A particle in a polyomino of 14 squares

· A B C · ·
· D E F G H
I J K L · ·
· · M N · ·

A to N are unit squares. Bound the lowest eigenvalue λ of the continuum −∇² in the lettered region, with ψ = 0 on its walls. Where is the coarse lower bound's slack?

Bounds are rounded outwards (lower ones down, upper ones up). Gaps come from the printed bounds.

Enlarging the region lowers λ, so the enclosing 6×4 box gives λ ≥ π²(1/36 + 1/16) ≥ 0.8910. Rounding it into a disc of the same area 14 also lowers it (Faber–Krahn), so λ ≥ 2.4048²π/14 ≥ 1.297. Along a wall-to-wall chord of length ℓ, the kinetic energy is at least π²/ℓ² per unit probability. Summed over the axis-parallel chords through a point, 1/ℓ² is 1/25 + 1/16 = 41/400 in E and F; 1/16 + 1/16 = 1/8 in K and L; 1/25 + 1/9 = 34/225 in D; 1/16 + 1/9 = 25/144 in B, C and J; 1/9 + 1/9 = 2/9 in A; 1/16 + 1/4 = 5/16 in M and N; and no less in G, H and I. So λ ≥ 41π²/400 ≥ 1.011.

The inscribed 3×3 rectangle ABCDEFJKL gives λ ≤ 2π²/9 ≤ 2.194. A better trial state mixes the normalized ground states of three rectangles, each extended by zero: u₁ on ABCDEFJKL (3×3, level 2.194), u₂ on BCEFKLMN (2×4, level 3.085) and u₃ on DEFGH (5×1, level 10.27). Where they overlap, (∫uᵢuⱼ, ∫∇uᵢ·∇uⱼ) is (0.722, 1.24) for u₁u₂; (0.524, 0.783) for u₁u₃; (0.427, 0.433) for u₂u₃. These are rounded to the safe side, and ψ = 10u₁ + 3u₂ + u₃ has ∫ψ² ≥ 166.362 and ∫|∇ψ|² ≤ 350.093, so λ ≤ 2.105.

Hersch's method gives each shared edge its own number p, and adds p∫ψ² over that edge to the energy on one side and −p∫ψ² on the other, which changes nothing in total. Each square then separates into intervals with these Robin coefficients at their ends (∞ at walls), and λ is at least the lowest square's level. The table gives each interval's two coefficients and its ground state, with rounded constants and coordinates measured within the square, and adds up the exact levels, each rounded down.

square | x ends: ground state | y ends: ground state | level ≥
A | (∞, −0.65): sin(0.990x) | (−0.72, ∞): sin(0.891(1−y)) | 0.979 + 0.794 = 1.773
B | (0.65, 0.4): cos(0.976x − 0.59) | (−0.71, ∞): sin(0.906(1−y)) | 0.953 + 0.821 = 1.774
C | (−0.4, ∞): sin(1.26(1−x)) | (−0.94, ∞): sin(0.422(1−y)) | 1.598 + 0.177 = 1.775
D | (∞, −0.6): sin(1.05x) | (0.08, 0.72): cos(0.819y − 0.097) | 1.108 + 0.670 = 1.778
E | (0.6, 0.44): cos(0.975x − 0.55) | (0.23, 0.71): cos(0.910y − 0.25) | 0.951 + 0.828 = 1.779
F | (−0.44, 2.84): sin(0.792(1−x) + 0.27) | (0.39, 0.94): cos(1.07y − 0.35) | 0.626 + 1.145 = 1.771
G | (−2.84, 2.86): sinh(2.84(1−x) + 2.8) | (∞, ∞): sin(πy) | −8.066 + 9.869 = 1.803
H | (−2.86, ∞): sinh(2.84(1−x)) | (∞, ∞): sin(πy) | −8.069 + 9.869 = 1.800
I | (∞, −2.86): sinh(2.84x) | (∞, ∞): sin(πy) | −8.069 + 9.869 = 1.800
J | (2.86, −0.96): sinh(0.724x + 0.26) | (∞, −0.08): sin(1.52y) | −0.525 + 2.304 = 1.779
K | (0.96, 0.38): cos(1.07x − 0.73) | (1.46, −0.23): sin(0.791y + 0.50) | 1.147 + 0.626 = 1.773
L | (−0.38, ∞): sin(1.28(1−x)) | (0.89, −0.39): sin(0.362y + 0.39) | 1.645 + 0.130 = 1.775
M | (∞, 0.46): sin(1.82x) | (∞, −1.46): sinh(1.23y) | 3.307 − 1.514 = 1.793
N | (−0.46, ∞): sin(1.21(1−x)) | (∞, −0.89): sin(0.568y) | 1.455 + 0.322 = 1.777

Hence λ ≥ 1.771, set by F. Subdividing tightens this. Each row below uses the optimal p on its grid for the lower bound, and Rayleigh–Ritz with piecewise biquadratic functions for the upper one. Graded parts grow as 1:3:5:… from both ends.

parts per side | numbers p | functions | lower | upper | gap/upper | time
1 | 18 | 37 | 1.776 | 1.878 | 5.4% | 9 ms
2 equal | 92 | 185 | 1.805 | 1.865 | 3.2% | 20 ms
4 equal | 408 | 817 | 1.830 | 1.860 | 1.6% | 50 ms
8 equal | 1712 | 3425 | 1.844 | 1.858 | 0.75% | 0.2 s
8 graded | 1712 | 3425 | 1.8499 | 1.8563 | 0.34% | 0.2 s
16 graded | 7008 | 14017 | 1.8541 | 1.8560 | 0.10% | 0.9 s

The certificate's 1.771 closes 85% of the gap between Faber–Krahn's 1.297 and the upper bound 1.8560.

With undivided squares, the best p makes all 14 levels equal, and their Lagrange multipliers act as probabilities. On the best trial state the 14 inequalities have a total slack of 1.8560 − 1.776 ≈ 0.080. The shares, uncertified, are:

square | multiplier | trial probability | slack
E | 28.6% | 30.3% | 0.6%
K | 19.4% | 18.6% | 37.1%
F | 13.4% | 13.1% | 31.0%
D | 8.8% | 8.9% | 2.4%
L | 8.4% | 8.2% | 2.8%
B | 7.4% | 7.9% | 0.2%
J | 4.9% | 4.4% | 13.2%
C | 2.9% | 3.0% | 2.3%
A | 2.2% | 2.4% | <0.1%
M | 2.1% | 1.7% | 5.5%
N | 1.4% | 1.2% | 0.5%
G | 0.4% | 0.2% | 3.0%
I | 0.1% | 0.1% | 1.4%
H | <0.1% | <0.1% | <0.1%